Consistent marginals for the spin-(½, 1, 1) Heisenberg bond-alternating diamond chain

Each cell n ∈ ℤ has spins aₙ, bₙ and cₙ of lengths ½, 1 and 1 (ħ = 1), and

H = Σₙ [aₙ·bₙ + aₙ·cₙ + 0.25 (bₙ·aₙ₊₁ + cₙ·aₙ₊₁) + 0.5 bₙ·cₙ].

Bound the ground-state energy per cell, e, by requiring a cluster's density matrix to look translation invariant.

Gaps and percentages come from the printed, rounded numbers, unless stated otherwise.

On the consecutive sites a₁, b₁, c₁, a₂, b₂, c₂, a₃ (written a₁…a₃), sharing each term equally among its copies gives

K = (1/2) (a₁·b₁ + a₂·b₂ + a₁·c₁ + a₂·c₂) + (1/8) (b₁·a₂ + b₂·a₃ + c₁·a₂ + c₂·a₃) + (1/4) (b₁·c₁ + b₂·c₂),

whose translates add up to H. The lowest sectors of K begin at −1.63893 for total spin ½ (30 multiplets), −1.484 for 3/2 (42) and −1.271 for 5/2 (34). So e ≥ −1.6390 (bounds are verified and rounded outwards). Averaged over translations, the true state has the same reduced density matrix (marginal) on a₁…a₂ and a₂…a₃, and minimizing ⟨K⟩ under that condition raises the bound to −1.5538. To see what matters, each row below requires one more operator to have the same mean on all its copies in the cluster. Each was picked for its gain and simplicity, from up to 13 tried at that step.

operator | copies' means in the previous optimal density matrix | e ≥ | part of the full gain so far | lost if only this row is dropped (from unrounded values)
aₙ·aₙ₊₁ | 0.08, 0.25 | −1.5914 | 56% | 44%
{aₙ·bₙ, bₙ·aₙ₊₁} (anticommutator) | −0.03, −0.44 | −1.5829 | 66% | 14%
{aₙ·cₙ, cₙ·aₙ₊₁} (anticommutator) | −0.04, −0.34 | −1.5763 | 74% | 14%
aₙ·bₙ | −0.496, −0.446 | −1.5762 | 74% | 22%
{aₙ·cₙ, cₙ·bₙ} (anticommutator) | 1.03, 0.78 | −1.5633 | 89% | under 0.1%
aₙ·cₙ | −0.499, −0.466 | −1.5617 | 91% | 7%
bₙ·cₙ | −1.023, −0.960 | −1.5571 | 96% | 5%

The multipliers of these conditions add terms that cancel between translates. Rounded, they give the certificate

K′ = 0.06 a₁·b₁ + 0.94 a₂·b₂ + 0.06 a₁·c₁ + 0.94 a₂·c₂ + 0.125 b₁·a₂ + 0.125 b₂·a₃ + 0.125 c₁·a₂ + 0.125 c₂·a₃ + 0.04 b₁·c₁ + 0.46 b₂·c₂ − 0.28 a₁·a₂ + 0.28 a₂·a₃ + 0.08 {a₁·b₁, b₁·a₂} − 0.08 {a₂·b₂, b₂·a₃} + 0.08 {a₁·c₁, c₁·a₂} − 0.08 {a₂·c₂, c₂·a₃}.

The multiplier of {aₙ·cₙ, cₙ·bₙ} rounds to zero. The lowest sectors of K′ begin at −1.556 for total spin ½, −1.5616 for 3/2 and −1.505 for 5/2. So e ≥ −1.5616. The last row's −1.5571 uses the multipliers before rounding, and the full −1.5538 uses all the conditions, in separate certificates.

Matrix-product states of bond dimension χ give e ≤ −1.413 (χ = 2), −1.5433 (χ = 4) and −1.55060 (χ = 8 to 32). The best product state found has −0.89063, so the correlation energy is about 0.65997. The table's three lower bounds impose no condition, equal means for the terms of H, and equal marginals. The gap from the third to −1.55060 is given relative to the correlation energy.

best cluster tried of each length | states | no condition | terms of H | marginals | gap | time
a₁…a₂ | 36 | −1.75 | −1.75 | −1.75 | 30% | 0.1 s
b₁…c₂ | 162 | −1.75 | −1.566 | −1.566 | 2.3% | 0.1 s
a₁…c₂ | 324 | −1.570 | −1.5584 | −1.5584 | 1.2% | 0.2 s
a₁…a₃ | 648 | −1.6390 | −1.5584 | −1.5538 | 0.48% | 0.3 s
b₁…c₃ | 2916 | −1.691 | −1.5561 | −1.55149 | 0.13% | 1 s
a₁…c₃ | 5832 | −1.5606 | −1.5538 | −1.55125 | 0.098% | 5 s

Hence −1.55125 ≤ e ≤ −1.55060. The lower bound comes from the marginals on a₁…c₃, by a separate certificate that is not printed. On a₁…c₃, operators outside H close 80% of the gap left at −1.5538.

uncertified mean (a selection) | optimum on 7 spins | on 9 | trial state
aₙ·bₙ | −0.486 | −0.488 | −0.488
aₙ·cₙ | −0.486 | −0.488 | −0.488
bₙ·aₙ₊₁ | −0.165 | −0.151 | −0.148
cₙ·aₙ₊₁ | −0.165 | −0.151 | −0.148
bₙ·cₙ | −1.000 | −1.000 | −1.000
aₙ·aₙ₊₁ | 0.116 | 0.102 | 0.097
{aₙ·bₙ, bₙ·aₙ₊₁} | −0.045 | −0.060 | −0.067
{aₙ·cₙ, cₙ·aₙ₊₁} | −0.045 | −0.060 | −0.067

With coefficient g on O = bₙ·cₙ, equal marginals within b₁…c₃ and freshly optimized trial states with χ ≤ 16 give:

g | e ≥ | e ≤ | product state | gap | ⟨O⟩ at the optimum | in the trial state
0.25 | −1.42264 | −1.42198 | −1.00000 | 0.16% | 1.000 | 1.000
0.5 | −1.55149 | −1.55060 | −0.89063 | 0.13% | −1.000 | −1.000
0.75 | −1.80149 | −1.80060 | −1.01042 | 0.11% | −1.000 | −1.000
1 | −2.125001 | −2.124999 | −1.195312 | 0.00022% | −1.500 | −1.500
1.5 | −3.000001 | −2.999999 | −1.630208 | 0.00015% | −2.000 | −2.000